Bounds on the magnetization of the Hubbard model with correlated hopping on the chain at n = 1

Spin-½ electrons move on an infinite one-dimensional lattice. The bonds are j–(j+1). Each site has two bonds.

  H = Σ_bonds [−t T_ij + κ(X_ij + X_ji)] + Σ_sites U d_i,

with T_ij = Σ_σ (c†_iσ c_jσ + h.c.), n_i = n_i↑ + n_i↓, d_i = n_i↑ n_i↓ and X_ij = Σ_σ (c†_iσ c_jσ + h.c.) n_i,−σ. Here t = 1, κ = 0.8 and U = 3. There is n = 1 electron per site. Let m be twice the total Sᶻ per site, and e(m) the lowest energy per site at that m. How large can m be in a ground state, with and without a field term −b m?

Bounds are rounded outwards (lower ones down, upper ones up). Percentages come from the printed numbers, and the percentage of saturation is rounded up.

Lower bounds come from Anderson's argument. In a symmetry-averaged state equivalent terms have equal means, so one cell of H − μ Σ n_i − 2bSᶻ has the same mean as any cluster operator h with the same total coefficient for each type of term. That mean is at least the lowest level of h over all particle numbers. The coefficients are optimized on the sites 0 1 2 3, and then on 0 1 2 3 4 5 6, there with T_ij and S_i·S_j allowed on further pairs (S_i the spin at i), in 5 s a point. Upper bounds are from matrix-product states of bond dimension up to 56. The gap between the two is given relative to the energy 0.0390 that the lowest trial state gains over uncorrelated sites, filled at random so as to minimize just the on-site terms. These have energy 0.

At m = 1/5, with sites numbered from 1 as listed, the coefficients on four sites, at μ = 1.898 and b = 0.016, round to
  h = −0.477(T_12 + T_34)/2 − 0.523 T_23 + 0.37(X_12 + X_43)/2 + 0.381(X_21 + X_34)/2 + 0.849(X_23 + X_32)/2 + 0.695(d_1 + d_4)/2 + 2.305(d_2 + d_3)/2 − 0.447(n_1 + n_4)/2 − 1.451(n_2 + n_3)/2 − 0.032(Sᶻ_2 + Sᶻ_3)/2.
With 0, 1, 2, … electrons the lowest levels are about 0.00, −1.31, −1.77, −1.949, −1.949, −1.949, −1.85, −1.59, −0.80. The proved minimum gives e ≥ −1.9494 + 1.898 + 0.016 × 0.2 = −0.0482. A separate certificate, not shown, has less rounded coefficients, and its own minimum over all particle numbers gives −0.0481.

At m = 2/3, the coefficients on four sites, at μ = 1.9 and b = 0.044, round to
  h = −0.453(T_12 + T_34)/2 − 0.547 T_23 + 0.352(X_12 + X_43)/2 + 0.34(X_21 + X_34)/2 + 0.908(X_23 + X_32)/2 + 0.615(d_1 + d_4)/2 + 2.385(d_2 + d_3)/2 − 0.412(n_1 + n_4)/2 − 1.488(n_2 + n_3)/2 − 0.025(Sᶻ_1 + Sᶻ_4)/2 − 0.063(Sᶻ_2 + Sᶻ_3)/2.
The levels are about 0.00, −1.35, −1.79, −1.958, −1.958, −1.958, −1.87, −1.64, −0.80. The proved minimum gives e ≥ −1.9581 + 1.9 + 0.044 × 2/3 ≥ −0.0288. Keeping more decimals of the minimum gives −0.0287.

The table's other lower bounds, including all those on 7 sites, come from separate certificates that are not shown. Unless stated otherwise, what follows uses the better lower bound in each row. Full polarization is m = 1. Each certificate holds at every m, as a line of slope b below e(m).
m | lower bound, 4 sites | lower bound, 7 sites | upper bound | gap | the better bound's line
0 | −0.0497 | −0.0444 | −0.0390 | 14% | −0.0444
1/5 | −0.0481 | −0.0418 | −0.0347 | 18% | −0.0462 + 0.022m
1/3 | −0.0431 | −0.0380 | −0.0311 | 18% | −0.05 + 0.036m
1/2 | −0.0361 | −0.0314 | −0.0247 | 17% | −0.0524 + 0.042m
3/5 | −0.0319 | −0.0268 | −0.0202 | 17% | −0.0556 + 0.048m
2/3 | −0.0287 | −0.0237 | −0.0171 | 17% | −0.0557 + 0.048m
The fully polarized state is a single product state, with e(1) = 0 exactly.

Without a field, no line may lie above a trial energy at the ground state's m. Here the state with m = 0 reaches −0.0390, so m ≤ (−0.0390 + 0.0500)/0.036 ≤ 0.31. That is 31% of saturation at most. By convexity and spin reversal e(0) is the minimum, so full polarization costs at least 0.0000 + 0.0390 = 0.039 and at most 0.0000 + 0.0444 = 0.0444 per site. To beat the state with m = 2/3, saturation needs b ≥ (0.0000 + 0.0171)/(1/3) ≥ 0.051.

In a field, m minimizes e − bm. A line a + sm and a trial value Φ of e − bm then require a + (s − b)m ≤ Φ.
  At b = 0.02 the state with m = 0 reaches −0.0390, so m ≤ (−0.0390 + 0.0556)/(0.048 − 0.02) ≤ 0.60.
  At b = 0.04 the table's lines give no useful limit on m.

Convexity also brackets the field that holds a given m between chords (lower limits under 0.01 are left out):
  m = 1/5: b ≤ (0.0000 + 0.0418)/0.8 ≤ 0.06
  m = 1/3: b ≤ (0.0000 + 0.0380)/(2/3) ≤ 0.06
  m = 1/2: b ≥ (−0.0314 + 0.0390)/0.5 ≥ 0.01 and b ≤ (0.0000 + 0.0314)/0.5 ≤ 0.07
  m = 3/5: b ≥ (−0.0268 + 0.0390)/0.6 ≥ 0.02 and b ≤ (0.0000 + 0.0268)/0.4 ≤ 0.07
  m = 2/3: b ≥ (−0.0237 + 0.0347)/(7/15) ≥ 0.02 and b ≤ (0.0000 + 0.0237)/(1/3) ≤ 0.08